A donor with mass ratio 2 in a magnetic field of 1, m = −1, odd in z: finding a lower bound with a short, complete proof

An electron moves at distance r from a charge 1 fixed at the origin, and at distance ρ from the z axis. Its mass is 2 along z and 1 across, so throughout, the z terms of ∇² and of products of gradients are divided by 2. A magnetic field of strength 1 is parallel to z. In the symmetric gauge, and with spin left out, it adds 1²/8 times the squared distance from the axis, and 1/2 times the angular momentum about it. E is the lowest level with angular momentum −1 about the z axis that is odd in z. In the crystal's effective atomic units
  H = −∇²/2 + V, with V = −1/r − 1/2 + ρ²/8.
A large variational calculation gives a computed E, which guides the searches but is not used in the proofs. The task is to prove a lower bound without a basis set, and to find an upper bound.

The configurations are 0 ≤ ρ ≤ r. The lowest state is unique and has no nodes beyond those that its symmetry forces, so it is χ times a function of r and ρ, where χ = (x − iy)z. As ∇²χ = 0, ∇²(χf) = χΔf, where Δf = ∇²f + 2∇χ·∇f/χ. Then
  |∇r|² = 1/2 + ρ²/(2r²), |∇ρ|² = 1, ∇r·∇ρ = ρ/r, Δr = 5/r − ρ²/(2r³), Δρ = 3/ρ.

The local energy of φ = χ exp(−S) is
  W = Hφ/φ = V + ΔS/2 − |∇S|²/2.
For any state ψ of this form, integration by parts gives ⟨ψ|H − W|ψ⟩ = ∫|∇ψ − ψ∇φ/φ|²/2 ≥ 0, so E ≥ inf W (Barta's inequality). Here S must be finite inside the region. It may have cusps, but no kink across a surface, which would add a delta function to W. To be checked by hand, the proof must be short, so allow at most 15 terms in the numerator of W minus a constant, as one fraction in r and ρ. Limits are for ε → 0⁺. Proved bounds are rounded outwards, the window comes from the printed bounds, and its percentage is rounded up.

A beam search adds simple terms to S one at a time, within that limit, with constants sized from the variational calculation. At each step it keeps up to three forms of S, judged by their gap to the computed E and the length of the numerator, and in all it tries about 50. The steps below retrace the start of the winning form, and show in hindsight that all but the last fall short of the final bound. Each new term is compared with others that are picked afterwards, from those that do clearly worse, or from the best few of those that are too long for the search.

Start with S = αr, for which
  W = (5α − 2)/(2r) − αρ²/(4r³) − α²/4 − 1/2 − α²ρ²/(4r²) + ρ²/8.
A search over simple configurations finds one that bounds inf W from above.
  At r = 1/ε, ρ = 0 (far away, along the axis), W tends to W₁ = −α²/4 − 1/2.
So inf W ≤ W₁ = −1/2 − α²/4. Whatever the coefficients, that is at most −0.5.

Some candidates for a term βf, with all the coefficients optimized (computed):
  f | terms in the numerator | best β | inf W
  ln(2 + r) | 10 | 0.17 | −0.54
  ρ² | 6 | 0.16 | 0.05
  ρ²/(r(5 + r)) | 22 | no gain (meaning under about 1% of what is left to gain)
  ρ²/r | 8 | 0.45 | −0.54
The winning form has f = ρ², for which Δf = 8, so that S = αr + βρ².
The winning form has two more terms, ρ⁴/r³ and ρ²/r, which raise inf W to about 0.188 (computed). But no short proof is found beyond this step, so stop here.
This step's optimum has α ≈ 0.588 and β ≈ 0.158. To leave room to round the coefficients, aim for E ≥ 0.03. The best bound proved along the way is E ≥ 0.184, with S = 7r/10 + 41ρ²/200 − 2ρ⁴/(25r³) − 4ρ²/(25r), but its proof is not short enough to check by hand.

Round the coefficients to fractions one at a time, optimizing the rest again. Repeat with larger denominators, and keep the shortest proof found. With S = r/2 + ρ²/6,
  ∂S/∂r = 1/2
  ∂S/∂ρ = ρ/3
  ΔS = 5/(2r) − ρ²/(4r³) + 4/3
Multiply W − 0.03 by D = 3600r³, which is positive, one part at a time:
  D(V − 0.03) = −3600r² − 1908r³ + 450r³ρ²
  DΔS/2 = 4500r² − 450ρ² + 2400r³
  D|∇S|²/2 = 225r(r² + ρ²) + 600r²ρ² + 200r³ρ²
    = 225r³ + 225rρ² + 600r²ρ² + 200r³ρ²
  N = D(W − 0.03) = 900r² − 450ρ² + 267r³ − 225rρ² − 600r²ρ² + 250r³ρ²
W is lowest near r = 1.6, ρ = 1.6, so try simple squares, including some that are small there, along with factors that can't be negative in any configuration, and choose among them by linear programming:
  N = 53rρ²(3 − 2r)² + 3ρ²(30 + 7r)(5 − 3r)²/5 + 3(300 + 89r)(r² − ρ²) + r³ρ²/5
In the final forms, every term is a product of squares and of factors that are nonnegative in the allowed ranges, so W ≥ 0.03 everywhere, and E ≥ 0.03.

For an upper bound, try ψ = χP exp(−S), with S = αr and P a polynomial. With the parameters optimized (computed), a constant polynomial gives 0.313. Add up to three more terms, one at a time, for as long as each closes at least 5% of the gap to the computed E and leaves the working short.
For the first of them, eight candidates are tried. The best, and a few of those that do clearly worse, would give:
  ρ²: 0.269
  r: 0.271
  r³: 0.260
Keep r³.
The other seven are tried for the next term, and are listed in the same way:
  ρ⁴: 0.241
  ρ²: 0.257
  r⁴: 0.259
  r² − ρ²: 0.256
Keep ρ⁴.
The other six are tried for the next term. The best, r⁴, would give 0.241, which gains too little, so it is not kept.

Take S = 9r/4 and P = 5 + 5r³ − ρ⁴. By the variational principle E ≤ ⟨WP² + |∇P|²/2⟩/⟨P²⟩, where ⟨X⟩ is the mean of X with weight |χ|² exp(−2S). Here
  W = V + ΔS/2 − |∇S|²/2 = 37/(8r) − 9ρ²/(16r³) − 113/64 − 81ρ²/(64r²) + ρ²/8
  P² = 25 + 50r³ − 10ρ⁴ + 25r⁶ − 10r³ρ⁴ + ρ⁸
  |∇P|²/2 = 225r⁴/4 + 225r²ρ²/4 − 60rρ⁴ + 8ρ⁶
Averaged over directions with weight |χ|², ρ² → 4r²/7, ρ⁴ → 8r⁴/21, ρ⁶ → 64r⁶/231, ρ⁸ → 640r⁸/3003 and ρ¹⁰ → 512r¹⁰/3003. The radial integral has the weight r⁶, with r from 0 to ∞. Every integrand is then a polynomial times an exponential, and ∫rⁿ exp(−kr) = n!/kⁿ⁺¹.
With the exact means, ⟨P²⟩ ≈ 1529 and ⟨WP² + |∇P|²/2⟩ ≈ 369.1, which proves E ≤ 0.242.

Together, 0.03 ≤ E ≤ 0.242, a window of 0.212. The continuum for this symmetry starts at 0.5, so the state is bound, and the window is at most 83% of its binding energy.